Order of two Bloch levels at Γ in a hexagonal lattice with plane group p6

A particle in the infinite continuum has H = −∇² + V, with

V = −0.8 C₁ − 0.4 C₂ − 0.6 C₃
C₁ = cos 2x + cos 2y + cos(2x − 2y)
C₂ = cos(3x − y) + cos(2x − 3y) + cos(x + 2y)
C₃ = cos(3x − 2y) + cos(2x + y) + cos(x − 3y)

The coordinates are the phases bᵢ·r of the cell's reciprocal basis, so ∇² = ∂x² + ∂x∂y + ∂y², with energies in units of ħ²b₁²/2m. Reciprocal vectors G = (h, j) have integer entries, and |G|² = h² + hj + j².

At Bloch vector k = (0, 0), sector A is odd under (x, y) → (y, −x + y). Sector B is even under (y, −x + y). Bound their lowest levels, E_A and E_B, and Δ = E_B − E_A.

Bounds are rounded outwards (lower ones down, upper ones up), and each term in a sum's upper bound is rounded up. Percentages and bounds on Δ come from the printed numbers.

Term by term, V ≥ v = −(0.8×3 + 0.4×3 + 0.6×3) = −5.4.

Sector A has symmetrized waves of kinetic energy 1, 3, 4, …, of which nine are needed.

function | kinetic energy t | mean square
f₁ = sin x − sin y − sin(x − y) | 1 | 3/2
f₂ = sin(2x − y) − sin(x − 2y) − sin(x + y) | 3 | 3/2
f₃ = sin 2x − sin 2y − sin(2x − 2y) | 4 | 3/2
f₄ = sin(3x − y) − sin(2x − 3y) − sin(x + 2y) | 7 | 3/2
f₅ = sin(3x − 2y) − sin(2x + y) − sin(x − 3y) | 7 | 3/2
f₆ = sin 3x − sin 3y − sin(3x − 3y) | 9 | 3/2
f₇ = sin(4x − 2y) − sin(2x − 4y) − sin(2x + 2y) | 12 | 3/2
f₈ = sin(4x − y) − sin(3x − 4y) − sin(x + 3y) | 13 | 3/2
f₉ = sin(4x − 3y) − sin(3x + y) − sin(x − 4y) | 13 | 3/2

C₁f₁ = −(1/2) f₁ − (1/2) f₄ + (1/2) f₅ + (1/2) f₆
C₂f₁ = −(1/2) f₂ + (1/2) f₃ + (1/2) f₅ − (1/2) f₆ − (1/2) f₇ + (1/2) f₈
C₃f₁ = (1/2) f₂ + (1/2) f₃ − (1/2) f₄ − (1/2) f₆ + (1/2) f₇ − (1/2) f₉
Vf₁ = 0.4 f₁ − 0.1 f₂ − 0.5 f₃ + 0.7 f₄ − 0.6 f₅ + 0.1 f₆ − 0.1 f₇ − 0.2 f₈ + 0.3 f₉

So f₁ has energy θ = 1 + 0.4 = 1.4, and squared couplings (after normalization) w₂ = 0.1² = 0.01, w₃ = 0.5² = 0.25, w₄ = 0.7² = 0.49, w₅ = 0.6² = 0.36, w₆ = 0.1² = 0.01, w₇ = 0.1² = 0.01, w₈ = 0.2² = 0.04 and w₉ = 0.3² = 0.09. W = V − v is nonnegative with mean 5.8 in f₁, so Cauchy–Schwarz gives W ≥ |Wf₁⟩⟨Wf₁|/⟨f₁, Wf₁⟩ (Aronszajn). This rank-one term lifts the lowest level of −∇² + v from −4.4 to at least E, for any E between that and the next level, −2.4, at which Σ w/(t + v − E) ≤ 5.8²/(E + 4.4) − 5.8. At E = −2.41 the left side is 0.01/0.01 + 0.25/1.01 + 0.85/4.01 + 0.01/6.01 + 0.01/9.01 + 0.13/10.01 ≤ 1.000 + 0.248 + 0.212 + 0.002 + 0.002 + 0.013 = 1.477 and the right is at least 11.104, so E_A ≥ −2.41. V averages 0.8 in f₃, so f₁ + u f₃ has energy (1.4 − u + 4.8 u²)/(1 + u²), and u = 0.14 gives E_A ≤ 1.33.

Sector B starts at t = 0, 1, 3, …, of which four are needed.

function | t | mean square
g₁ = 1 | 0 | 1
g₂ = cos 2x + cos 2y + cos(2x − 2y) | 4 | 3/2
g₃ = cos(3x − y) + cos(2x − 3y) + cos(x + 2y) | 7 | 3/2
g₄ = cos(3x − 2y) + cos(2x + y) + cos(x − 3y) | 7 | 3/2

C₁g₁ = g₂
C₂g₁ = g₃
C₃g₁ = g₄
Vg₁ = −0.8 g₂ − 0.4 g₃ − 0.6 g₄

Here θ = 0, and w₂ = 0.8²×(3/2) = 0.96, w₃ = 0.4²×(3/2) = 0.24 and w₄ = 0.6²×(3/2) = 0.54. Now W has mean 5.4, and E = −4.41 lies between −5.4 and −4.4. The sum is 0.96/3.01 + 0.78/6.01 ≤ 0.319 + 0.130 = 0.449, against 5.4²/0.99 − 5.4 ≥ 24.054, so E_B ≥ −4.41. V averages −0.8 in g₂, so g₁ + u g₂ has energy (−2.4 u + 4.8 u²)/(1 + 1.5 u²), and u = 0.23 gives E_B ≤ −0.27.

So far −5.74 ≤ Δ ≤ 2.14, which leaves the order open. Now let P project on a sector's n functions of least kinetic energy, listed above or not. Ritz's upper bound ignores the rest. Schur's lower bound keeps the couplings to them, but lowers V to −5.4 among them. Aronszajn's lowers W = V + 5.4 ≥ 0 to WP(PWP)⁻¹PW, and also bounds the second level, which Temple's inequality needs.

sector | n | Ritz (upper) | Schur | Aronszajn | Temple | (upper − best lower)/splitting | time
A | 1 | 1.40 | −2.41 | −2.41 | no bound | 192% | 3 ms
A | 3 | 1.33 | 0.50 | 0.57 | no bound | 38% | 3 ms
A | 7 | 1.183 | 1.170 | 1.170 | 1.127 | 0.66% | 3 ms
A | 16 | 1.175972 | 1.175887 | 1.175887 | 1.174819 | 0.0043% | 4 ms
A | 37 | 1.17590504 | 1.17590502 | 1.17590502 | 1.17590483 | 1.0×10⁻⁶% | 5 ms
B | 1 | 0.00 | −4.41 | −4.41 | no bound | 223% | 3 ms
B | 3 | 0.00 | −2.26 | −1.92 | no bound | 97% | 3 ms
B | 7 | −0.70 | −0.86 | −0.84 | −2.64 | 7.1% | 3 ms
B | 16 | −0.8015 | −0.8038 | −0.8037 | −0.8756 | 0.11% | 14 ms
B | 36 | −0.80341709 | −0.80341789 | −0.80341787 | −0.80348091 | 3.9×10⁻⁵% | 6 ms

Hence −1.97932291 ≤ Δ ≤ −1.97932211, and B is lower. Among all the levels at this k (uncertified), E_A is band 7 and E_B is band 1.

First-order perturbation theory gives Δ = −1.4. Second order gives 1.4 − 0.01/2 − 0.25/3 − 0.85/6 − 0.01/8 − 0.01/11 − 0.13/12 ≈ 1.15701 for A, which is provably too low, by about 0.95% of |Δ|. For B it gives 0 − 0.96/4 − 0.78/7 ≈ −0.35143, which is provably too high, by about 23% of |Δ|.

Against E_A ≈ 1.17591, at n = 7 the Ritz value, 1.18258, is 0.00667 too high and the Schur bound, 1.17063, is 0.00528 too low. The omitted part of the state has mean kinetic energy 14 and mean potential 0.2 (uncertified), where the bound assumes −5.4. Giving every omitted function the least of their kinetic energies, 13, makes the Schur bound 1.16862, which multiplies its error by 1.4.